A quantum dot of five unit cubes in two layers

Layer 1:
A · ·
B C D

Layer 2:
· · ·
E · ·

Layers are stacked along z, with x to the right and y up the page. Bound the lowest eigenvalue λ of the continuum −∇² in the union of A to E, with ψ = 0 on its surface. Which shared faces matter most to the lower bound?

Bounds are rounded outwards (lower ones down, upper ones up). Gaps and losses come from the printed bounds.

Enlarging the dot lowers λ, so the enclosing 3×2×2 box gives λ ≥ π²(1/9 + 1/4 + 1/4) ≥ 6.031. The ball of the same volume 5, with a radius just under 1.0608, lies lower too (Faber–Krahn), so λ ≥ π²/1.0608² ≥ 8.770. Along a wall-to-wall chord of length ℓ, the kinetic energy is at least π²/ℓ² per unit probability. Summed over the axis-parallel chords through a point, 1/ℓ² is 1/9 + 1/4 + 1/4 = 11/18 in B; 1/9 + 1 + 1 = 19/9 in C and D; 1/4 + 1 + 1 = 9/4 in A and E. So λ ≥ 11π²/18 ≥ 6.031.

A plane section, which costs at least its own lowest level (certified separately), can replace two of the chords. Each cube then pays for its section and for the chord normal to it.

normal | sections and their lower bounds | a cheapest cube | λ ≥
x | ABE 9.58; C, D 19.73 | B: 9.58 + π²/9 | 10.67
y | BCDE 9.35; A 19.73 | B: 9.35 + π²/4 | 11.81
z | ABCD 9.35; E 19.73 | B: 9.35 + π²/4 | 11.81

The inscribed 3×1×1 box BCD gives λ ≤ 19π²/9 ≤ 20.84. A better trial state mixes the normalized ground states of three boxes, each extended by zero: u₁ on BCD (3×1×1, level 20.84), u₂ on AB (1×2×1, level 22.21) and u₃ on BE (1×1×2, level 22.21). Where they overlap, (∫uᵢuⱼ, ∫∇uᵢ·∇uⱼ) is (0.214, 2.89) for u₁u₂ and u₁u₃; (0.360, 5.34) for u₂u₃. These are rounded to the safe side, and ψ = 10u₁ + 7u₂ + 7u₃ has ∫ψ² ≥ 293.2 and ∫|∇ψ|² ≤ 5593.1, so λ ≤ 19.08.

Hersch's method gives each shared face its own number p, and adds p∫ψ² over that face to the energy on one side and −p∫ψ² on the other, which changes nothing in total. Each cube then separates into intervals with these Robin coefficients at their ends (∞ at walls), and λ is at least the lowest cube's level. The table gives each interval's two coefficients and its ground state, with rounded constants and coordinates measured within the cube, and adds up the exact levels, each rounded down.

cube | x ends: ground state | y | z | level ≥
A | (∞, ∞): sin(πx) | (−2, ∞): sinh(1.92(1−y)) | (∞, ∞): sin(πz) | 9.86 − 3.67 + 9.86 = 16.05
B | (∞, 2): sin(2.29x) | (∞, 2): sin(2.29y) | (∞, 2): sin(2.29z) | 5.23 + 5.23 + 5.23 = 15.69
C | (−2, 2): exp(−2x) | (∞, ∞): sin(πy) | (∞, ∞): sin(πz) | −4.00 + 9.86 + 9.86 = 15.72
D | (−2, ∞): sinh(1.92(1−x)) | (∞, ∞): sin(πy) | (∞, ∞): sin(πz) | −3.67 + 9.86 + 9.86 = 16.05
E | (∞, ∞): sin(πx) | (∞, ∞): sin(πy) | (−2, ∞): sinh(1.92(1−z)) | 9.86 + 9.86 − 3.67 = 16.05

Hence λ ≥ 15.69, set by B, which beats the planes' 11.81. Subdividing tightens this. Each row below uses the optimal p on its grid for the lower bound, and Rayleigh–Ritz with piecewise triquadratic functions for the upper one. Graded parts grow as 1:3:5 from both ends.

parts per side | numbers p | functions | lower | upper | gap/upper | time
1 | 4 | 9 | 15.81 | 17.60 | 10% | 7 ms
2 equal | 76 | 171 | 16.15 | 17.27 | 6.5% | 20 ms
4 equal | 784 | 1911 | 16.57 | 17.11 | 3.2% | 0.1 s
4 graded | 784 | 1911 | 16.71 | 17.08 | 2.2% | 0.1 s
6 graded | 2844 | 7139 | 16.86 | 17.05 | 1.1% | 0.8 s

The undivided cubes give 15.81 with optimal p. Here one face at a time is held at p = 0, a plain Neumann cut, and the others are re-optimized.

face | size of its best p | λ ≥ | loss
A–B or B–E | 2.06 | 13.74 | 2.07
B–C | 1.98 | 13.77 | 2.04
C–D | 2.06 | 15.76 | 0.05